A spin-6 Bose gas with collision energies 0, 6, 3, 2, 4, 5, 2: bounds for all particle numbers

N bosons of spin f = 6 share one spatial mode, so each has 13 states. With n_F the number of pairs of total spin F = 0, 2, 4, 6, 8, 10, 12,
H = 6 n₂ + 3 n₄ + 2 n₆ + 4 n₈ + 5 n₁₀ + 2 n₁₂.
Bound the ground-state energy E_N for every N, and the energy per pair e = lim 2E_N/N².

After allowing for any numerical error, bounds are rounded outwards (lower ones down, upper ones up), and the certificate's constant and x_F terms down. Gaps and percentages come from the printed numbers.

The energy per pair is linear in the fractions x_F of pairs with each F, and any condensate bounds it from above. In one Zeeman state the x_F are squared Clebsch–Gordan coefficients, and the energies are about 2 for |6⟩, 3.435 for |5⟩, 3.432 for |4⟩, 2.961 for |3⟩, 3.026 for |2⟩, 3.470 for |1⟩ and 3.092 for |0⟩. The lowest has x = (0, 0, 0, 0, 0, 0, 1). Among all superpositions of two Zeeman states, the following have the two lowest interior minima. The state √p |4⟩ + √(1 − p) |2⟩ has at most 3.43185 p² + 3.02611 (1 − p)² + 4.33629 p(1 − p), which is at most 2.6792 at p = 0.404. The state √p |3⟩ + √(1 − p) |1⟩ has at most 2.96058 p² + 3.46989 (1 − p)² + 4.92654 p(1 − p), which is at most 2.7962 at p = 0.669. A search over all 13 amplitudes finds nothing below the best of these, so e ≤ 2.0000, with x ≈ (0, 0, 0, 0, 0, 0, 1.000).

For k = 1, …, 12, the rank-k multipole's square, N + 2 Σ R_k(F) n_F with the 6j symbol R_k(F) = 13{6 6 F; 6 6 k}, isn't negative. So G_k = Σ R_k(F) x_F ≥ −1/(N − 1), which tends to 0. Minimizing over the x_F under such conditions bounds e from below. Start from e ≥ 0 at x₀ = 1, and each time impose the violated one that gains most. Only the closest runners-up are named, and bounds come from the unrounded minima.
1. G₇ = (−106590 x₀ + 36822 x₂ − 6935 x₄ − 8145 x₆ + 8145 x₈ + 29425 x₁₀ + 1089 x₁₂)/106590 is −1 there. Imposing G₇ ≥ 0 gives e ≥ 1.9797, at x₀ ≈ 0.0101 and x₁₂ ≈ 0.9899. In its place, G₅ (which was −1.0) would give 1.8307, G₉ (which was −1.0) would give 1.7146 and G₁₁ (which was −1.0) would give 1.6606.
2. G₉ = (−9044 x₀ + 4522 x₂ − 3192 x₄ + 1505 x₆ + 2762 x₈ + 349 x₁₀ + 4 x₁₂)/9044 is −0.0097 there. Imposing G₉ ≥ 0 gives e ≥ 1.9863, at x₀ ≈ 0.0068, x₆ ≈ 0.0384 and x₁₂ ≈ 0.9548. In its place, G₁₁ (which was −0.010) would give 1.9857.
3. G₈ = (49742 x₀ − 23902 x₂ + 17461 x₄ − 16485 x₆ + 18657 x₈ + 6193 x₁₀ + 121 x₁₂)/49742 is −0.00360 there. Imposing G₈ ≥ 0 gives e ≥ 1.9934, at x₀ ≈ 0.003, x₆ ≈ 0.017 and x₁₂ ≈ 0.980.
All 12 now hold. As Σ x_F = 1,
6 x₂ + 3 x₄ + 2 x₆ + 4 x₈ + 5 x₁₀ + 2 x₁₂ ≥ 1.9934 + 3.9642 G₉ + 1.9708 G₈ + 2.9715 x₂ + 1.71391 x₄ + 0.05675 x₈ + 2.60825 x₁₀,
so for every N, 1.9934 N(N − 1) − 5.935 N ≤ 2E_N ≤ 2 N(N − 1). This certificate is rounded.

Unrounded, the best condensate has, for k ≤ 8, G₁ ≈ 0.86, G₂ ≈ 0.63, G₃ ≈ 0.39, G₄ ≈ 0.21, G₅ ≈ 0.092, G₆ ≈ 0.034, G₇ ≈ 0.010, G₈ ≈ 0.0024. Its excess of 0.0066 over 1.9934 comes from the certificate's terms (multiplier times value in the unrounded state), led by 1.9708·0.00243 for G₈ (73%) and 3.9642·0.000442 for G₉ (27%).

Any q of the bosons have at least the q-particle ground energy, so that energy per pair also bounds e. It can be taken for the plain H, or after subtracting the best multiples of the G_k.
q | levels | e ≥, plain | e ≥, with G_k | gap | time
2 | 7 | 0.0000 | 1.9934 | 0.48% | 2 ms
3 | 25 | 1.9999 | 1.9999 | 0.0073% | 30 ms
4 | 86 | 1.9999 | 1.9999 | 0.0073% | 70 ms
6 | 676 | 1.9999 | 1.9999 | 0.0073% | 0.4 s
Gaps are shares of 306/91 − 2.0000, the gain over the mean pair energy. So 1.9999 ≤ e ≤ 2.0000, with the lower bound from the row q = 3, whose own certificate isn't printed.

At finite N, the bounds on E_N are:
N | ≥ (same certificate) | ≥ (linear program at this N) | ≤ (diagonalization) | ≤ (condensate)
4 | 0.0 | 7.9 | 12.0 | 12.0
5 | 5.0 | 14.8 | 20.0 | 20.0
6 | 12.0 | 23.8 | 30.0 | 30.0
8 | 32.0 | 47.6 | 56.0 | 56.0
9 | 45.0 | 62.5 | 72.0 | 72.0